A wire network of six cells at flux 1/4 per square

1 · · 2
3 3 4 5
5 5 5 5
6 5 5 ·

Equal digits mark the unit squares of one cell, and thin wires follow the cells' outlines. With f = 1/4 flux quanta per square, bound the lowest eigenvalue λ of (−i d/ds − a)², where a is the vector potential along a wire and junctions are Kirchhoff. In a superconductor, λ sets the Little–Parks shift of Tc.

Bounds are rounded outwards (lower ones down, upper ones up). Percentages come from the printed bounds.

From the picture's lower left corner, the junctions are at A(0, 3), B(1, 3), C(2, 3), D(3, 3), E(4, 3), F(0, 2), G(2, 2), H(0, 1), I(1, 0). A ring of length P whose flux is δ from an integer costs at least (2πδ/P)². Share out each wire's kinetic energy among rings:

cells enclosed | wires | P | flux | level | share | share×level ≥
1 | AB AB′ | 4 | 1/4 | π²/64 | 1/4 | 0.0385
2 | DE DE′ | 4 | 1/4 | π²/64 | 1/4 | 0.0385
3 | AB AF BC CG FG | 6 | 1/2 | π²/36 | 1/4 | 0.0685
4 | CD CG DG | 4 | 1/4 | π²/64 | 1/4 | 0.0385
6 | HI HI′ | 4 | 1/4 | π²/64 | 1/4 | 0.0385
1, 3, 5 | AB′ AF BC CG DE DG EI FH HI | 18 | 5/2 | π²/324 | 1/4 | 0.0076
3, 4, 5 | AB AF BC CD DE EI FH HI | 14 | 5/2 | π²/196 | 1/2 | 0.0251
2, 4, 5, 6 | CD CG DE′ EI FG FH HI′ | 16 | 5/2 | π²/256 | 1/4 | 0.0096

No wire's shares may exceed 1 in all, and each wire collects share×level from every ring through it. The phase θ is for later.

wire | cells beside it | ℓ | θ = 2πf∫x dy | share used | cost per probability
AB | 1, 3 | 1 | 0 | 1 | 0.0385 + 0.0685 + 0.0251 = 0.1321
AB′ | 1 | 3 | −π/2 | 1/2 | 0.0385 + 0.0076 = 0.0461
AF | 3 | 1 | 0 | 1 | 0.0685 + 0.0076 + 0.0251 = 0.1012
BC | 3 | 1 | 0 | 1 | 0.0685 + 0.0076 + 0.0251 = 0.1012
CD | 4 | 1 | 0 | 1 | 0.0385 + 0.0251 + 0.0096 = 0.0732
CG | 3, 4 | 1 | −π | 1 | 0.0685 + 0.0385 + 0.0076 + 0.0096 = 0.1242
DE | 2, 5 | 1 | 0 | 1 | 0.0385 + 0.0076 + 0.0251 = 0.0712
DE′ | 2 | 3 | −π/2 | 1/2 | 0.0385 + 0.0096 = 0.0481
DG | 4, 5 | 2 | −3π/2 | 1/2 | 0.0385 + 0.0076 = 0.0461
EI | 5 | 6 | −11π/2 | 1 | 0.0076 + 0.0251 + 0.0096 = 0.0423
FG | 3, 5 | 2 | 0 | 1/2 | 0.0685 + 0.0096 = 0.0781
FH | 5 | 1 | 0 | 1 | 0.0076 + 0.0251 + 0.0096 = 0.0423
HI | 5, 6 | 2 | −π/2 | 1 | 0.0385 + 0.0076 + 0.0251 = 0.0712
HI′ | 6 | 2 | 0 | 1/2 | 0.0385 + 0.0096 = 0.0481

The cheapest wire bounds the whole, so λ ≥ 0.0423, set by EI and FH. From above, London's trial state has constant modulus. If its phase winds (0, 0, 1, 0, 2, 0) times around the cells, its loop currents 2πj obey Kirchhoff's equations, with lengths as resistances and winding − flux as the source:

4j₁ − j₃ = −1/4
4j₂ − j₅ = −1/4
−j₁ + 6j₃ − j₄ − 2j₅ = 1 − 1/2
−j₃ + 4j₄ − 2j₅ = −1/4
−j₂ − 2j₃ − 2j₄ + 14j₅ − 2j₆ = 2 − 7/4
−2j₅ + 4j₆ = −1/4

Thus j ≈ (−0.04430, −0.05996, 0.07281, −0.03921, 0.01017, −0.05741), and Σj×(right side) ≈ 0.08917. Times 4π², over the total length 27, this gives λ ≤ 0.1304. The windings (0, 0, 0, 0, 2, 0) give the next-lowest value, 0.2118.

Solving on each wire gives an exact count. The levels below k² number Σ⌊kℓ/π⌋ plus the negative pivots of the Hermitian matrix with diagonal Σ cot kℓ and off-diagonals −Σexp(iθ)/sin kℓ.

Here every kℓ is below π, so only the pivots count.

k | pivots, A to I | count
0.3063 | 7.09, 5.31, 7.42, 7.03, 1.86, 5.47, 2.76, 3.78, 0.0018 | 0
0.3064 | 7.08, 5.31, 7.41, 7.02, 1.86, 5.47, 2.76, 3.78, −0.0017 | 1

The count gives 0.093819 ≤ λ ≤ 0.093881. The rings reach 45% of that upper bound, and London's exceeds it by 39%.

The three methods at this and other fields:

flux f | rings' bound, best shares | λ | London's bound | windings
1/20 | 0.0173 | 0.0321 to 0.0322 | 0.0382 | (0, 0, 0, 0, 0, 0)
1/10 | 0.0150 | 0.0291 to 0.0292 | 0.0318 | (0, 0, 0, 0, 1, 0)
1/5 | 0.0303 | 0.0843 to 0.0844 | 0.128 | (0, 0, 0, 0, 2, 0)
1/4 | 0.0439 | 0.093819 to 0.093881 | 0.131 | (0, 0, 1, 0, 2, 0)
3/10 | 0.0310 | 0.117 to 0.118 | 0.167 | (0, 0, 1, 0, 2, 0)
2/5 | 0.0313 | 0.138 to 0.139 | 0.247 | (0, 0, 1, 0, 3, 0)
1/2 | 0.0494 | 0.147 to 0.148 | 0.368 | (0, 0, 1, 1, 3, 1)